Ground-state bootstrap of a triangle of double wells

On the whole of ℝ³, with ħ = 1, H = ½(p_x² + p_y² + p_z²) + V and
  V = −0.5(x² + y² + z²) + (x⁴ + y⁴ + z⁴) + 2[(x − y)² + (x − z)² + (y − z)²] − 0.1x.
Bound the ground energy E₀ on both sides.

Bounds, including derived ones, are rounded outwards (lower ones down, upper ones up). Widths, growth factors and percentages come from the printed numbers, and keep two significant digits.

Expanded, V = x⁴ + y⁴ + z⁴ + 3.5x² − 4xy − 4xz + 3.5y² − 4yz + 3.5z² − 0.1x. The ground state is invariant under (y, z) → (z, y). The partial derivatives of V are
  V_x = 4x³ + 7x − 4y − 4z − 0.1
  V_y = 4y³ − 4x + 7y − 4z
  V_z = 4z³ − 4x − 4y + 7z
Stationarity, ⟨[H, O]⟩ = 0, gives
  O = xp_x: ⟨p_x²⟩ = 4⟨x⁴⟩ + 7⟨x²⟩ − 4⟨xy⟩ − 4⟨xz⟩ − 0.1⟨x⟩
  O = yp_y: ⟨p_y²⟩ = 4⟨y⁴⟩ − 4⟨xy⟩ + 7⟨y²⟩ − 4⟨yz⟩
  O = p_x: 4⟨x³⟩ + 7⟨x⟩ − 4⟨y⟩ − 4⟨z⟩ − 0.1 = 0
  O = p_y: 4⟨y³⟩ − 4⟨x⟩ + 7⟨y⟩ − 4⟨z⟩ = 0
  O = xp_y − yp_x: −4⟨x³y⟩ + 4⟨xy³⟩ − 4⟨x²⟩ − 4⟨xz⟩ + 4⟨y²⟩ + 4⟨yz⟩ + 0.1⟨y⟩ = 0
So E₀ = ⟨ε⟩, with ε = 3x⁴ + 3y⁴ + 3z⁴ + 7x² − 8xy − 8xz + 7y² − 8yz + 7z² − 0.15x.

Every state has ⟨O†O⟩ ≥ 0, and the ground state also has ⟨O†[H, O]⟩ ≥ 0, as O cannot lower its energy. For O = ∂_x + W, with a polynomial W, these are ⟨P⟩ ≥ 0 and ⟨N⟩ ≥ 0, where
  P = xV_x + W² − W_x, N = ½V_xx − 2WV_x + 0.5|∇W|², and likewise in the other variables.

From below:
  O = ∂_x − 0.05 + 2.6x − 0.96y − 0.96z + 0.04x² + 0.01y² + 0.01z²: P₁ = 4.0016x⁴ + 0.0008x²y² + 0.0008x²z² + 0.0001y⁴ + 0.0002y²z² + 0.0001z⁴ + 0.208x³ − 0.0768x²y − 0.0768x²z + 0.052xy² + 0.052xz² − 0.0192y³ − 0.0192y²z − 0.0192yz² − 0.0192z³ + 13.756x² − 8.992xy − 8.992xz + 0.9206y² + 1.8432yz + 0.9206z² − 0.44x + 0.096y + 0.096z − 2.5975
  O = ∂_y − 0.02 − 0.96x + 2.6y − 0.96z + 0.02x² + 0.02y² + 0.01z²: P₂ = 0.0004x⁴ + 0.0008x²y² + 0.0004x²z² + 4.0004y⁴ + 0.0004y²z² + 0.0001z⁴ − 0.0384x³ + 0.104x²y − 0.0384x²z − 0.0384xy² − 0.0192xz² + 0.104y³ − 0.0384y²z + 0.052yz² − 0.0192z³ + 0.9208x² − 8.992xy + 1.8432xz + 13.7592y² − 8.992yz + 0.9212z² + 0.0384x − 0.144y + 0.0384z − 2.5996
  O = ∂_z − 0.02 − 0.96x − 0.96y + 2.6z + 0.02x² + 0.01y² + 0.02z²: P₃ = 0.0004x⁴ + 0.0004x²y² + 0.0008x²z² + 0.0001y⁴ + 0.0004y²z² + 4.0004z⁴ − 0.0384x³ − 0.0384x²y + 0.104x²z − 0.0192xy² − 0.0384xz² − 0.0192y³ + 0.052y²z − 0.0384yz² + 0.104z³ + 0.9208x² + 1.8432xy − 8.992xz + 0.9212y² − 8.992yz + 13.7592z² + 0.0384x + 0.0384y − 0.144z − 2.5996
  ε − 0.5P₁ − 0.5P₂ − 0.5P₃ = 0.9988x⁴ − 0.001x²y² − 0.001x²z² + 0.9997y⁴ − 0.0005y²z² + 0.9997z⁴ − 0.0656x³ + 0.0056x²y + 0.0056x²z + 0.0028xy² + 0.0028xz² − 0.0328y³ + 0.0028y²z + 0.0028yz² − 0.0328z³ − 0.7988x² + 0.0704xy + 0.0704xz − 0.8005y² + 0.0704yz − 0.8005z² + 0.0316x + 0.0048y + 0.0048z + 3.89835
This is 3.36 plus a sum of squares, whose exact Gram matrix has size 10.
Hence E₀ ≥ 3.36.

From above:
  O = ∂_x + 3.7x − 0.1y − 0.1z: N₄ = −29.6x⁴ + 0.8x³y + 0.8x³z − 45.8x² + 31xy + 31xz − 0.8y² − 1.6yz − 0.8z² + 0.74x − 0.02y − 0.02z + 10.355
  O = ∂_y − 0.1x + 3.7y − 0.1z: N₅ = 0.8xy³ − 29.6y⁴ + 0.8y³z − 0.8x² + 31xy − 1.6xz − 45.8y² + 31yz − 0.8z² + 10.355
  O = ∂_z − 0.1x − 0.1y + 3.7z: N₆ = 0.8xz³ + 0.8yz³ − 29.6z⁴ − 0.8x² − 1.6xy + 31xz − 0.8y² + 31yz − 45.8z² + 10.355
  −ε − 0.13N₄ − 0.13N₅ − 0.13N₆ − 0.02V_x − 0.02V_y − 0.02V_z = 0.848x⁴ − 0.104x³y − 0.104x³z − 0.104xy³ − 0.104xz³ + 0.848y⁴ − 0.104y³z − 0.104yz³ + 0.848z⁴ − 0.08x³ − 0.08y³ − 0.08z³ − 0.838x² + 0.148xy + 0.148xz − 0.838y² + 0.148yz − 0.838z² + 0.0738x + 0.0226y + 0.0226z − 4.03645
This is −4.76 plus a sum of squares, whose exact Gram matrix has size 10.
Hence E₀ ≤ 4.76.

Give weight 1 to x, y and z and weight 2 to each momentum. Both conditions, for all O up to a total weight, and stationarity, for products of two such O, form a semidefinite program in the moments. Its least and greatest ⟨H⟩ bound E₀, and its duals are checked exactly. The width between the bounds is relative to the zero-point energy, E₀ − min V ≈ 4.12.

constraints | free moments | lower | upper | width | seconds
⟨V⟩ with position moments only | 21 | −0.2386 | none | — | 0.03
weight 2, without ⟨O†[H, O]⟩ ≥ 0 | 18 | 3.46 | none | — | 0.04
weight 2 (13 operators) | 28 | 3.46 | 4.50 | 0.25 | 0.08
weight 3 (32 operators) | 78 | 3.8769 | 3.910 | 0.0080 | 0.6
weight 4 (71 operators) | 149 | 3.879040 | 3.87925 | 5.1×10⁻⁵ | 6
weight 5 (140 operators) | 297 | 3.87905706 | 3.87905751 | 1.1×10⁻⁷ | 61

Trial states give E₀ ≤ 4.25 (Hartree product) and E₀ ≤ 3.87905709 (24 oscillator states a variable). The bootstrap's upper bound passes the first at weight 3.

With constraints left out at weight 3, each bound's distance from the opposite end of the best interval, [3.87905706, 3.87905709], grows by the factor in brackets:

restriction | lower | upper
no O above weight 2 mixes variables | 3.865 (×6.5) | 3.950 (×2.3)
⟨O†O⟩ only without momenta | 2.08 (×830) | 4.22 (×11)
⟨O†[H, O]⟩ ≥ 0 only to weight 2, stationarity kept | 3.46 (×190) | 4.50 (×20)
⟨O†O⟩ only to weight 2 | 3.46 (×190) | 4.50 (×20)
no O of weight 3 acts on y or z | 3.62 (×120) | 4.28 (×13)

The same constraints bound other means. The further columns are uncertified.

mean of | certified at weight 3 | a loose optimum at weight 2, without ⟨O†[H, O]⟩ ≥ 0 | Hartree product state
x | [0.015, 0.042] | 0.015 | 0.041
y | [0.008, 0.035] | 0.0081 | 0.033
x² | [0.220, 0.234] | 0.35 | 0.17
y² | [0.220, 0.233] | 0.35 | 0.17
xy | [0.085, 0.098] | 0.21 | 0.0014
yz | [0.085, 0.098] | 0.21 | 0.0011
x⁴ | [0.141, 0.153] | 0.13 | 0.083
p_x² | [1.437, 1.456] | 1.28 | 1.50

The covariance of x and y is in [0.083, 0.098], so they are correlated. A Gaussian with variances 0.17, 0.17 and 0.17, centred at (0.04, 0.03, 0.03), gives E₀ ≤ 4.250, above the best upper bound by 9.0% of the zero-point energy. The harmonic approximation min V + ½Σω, with min V ≈ −0.239 and ω ≈ 1.48, 3.76, 3.77, gives 4.266, which is provably too high.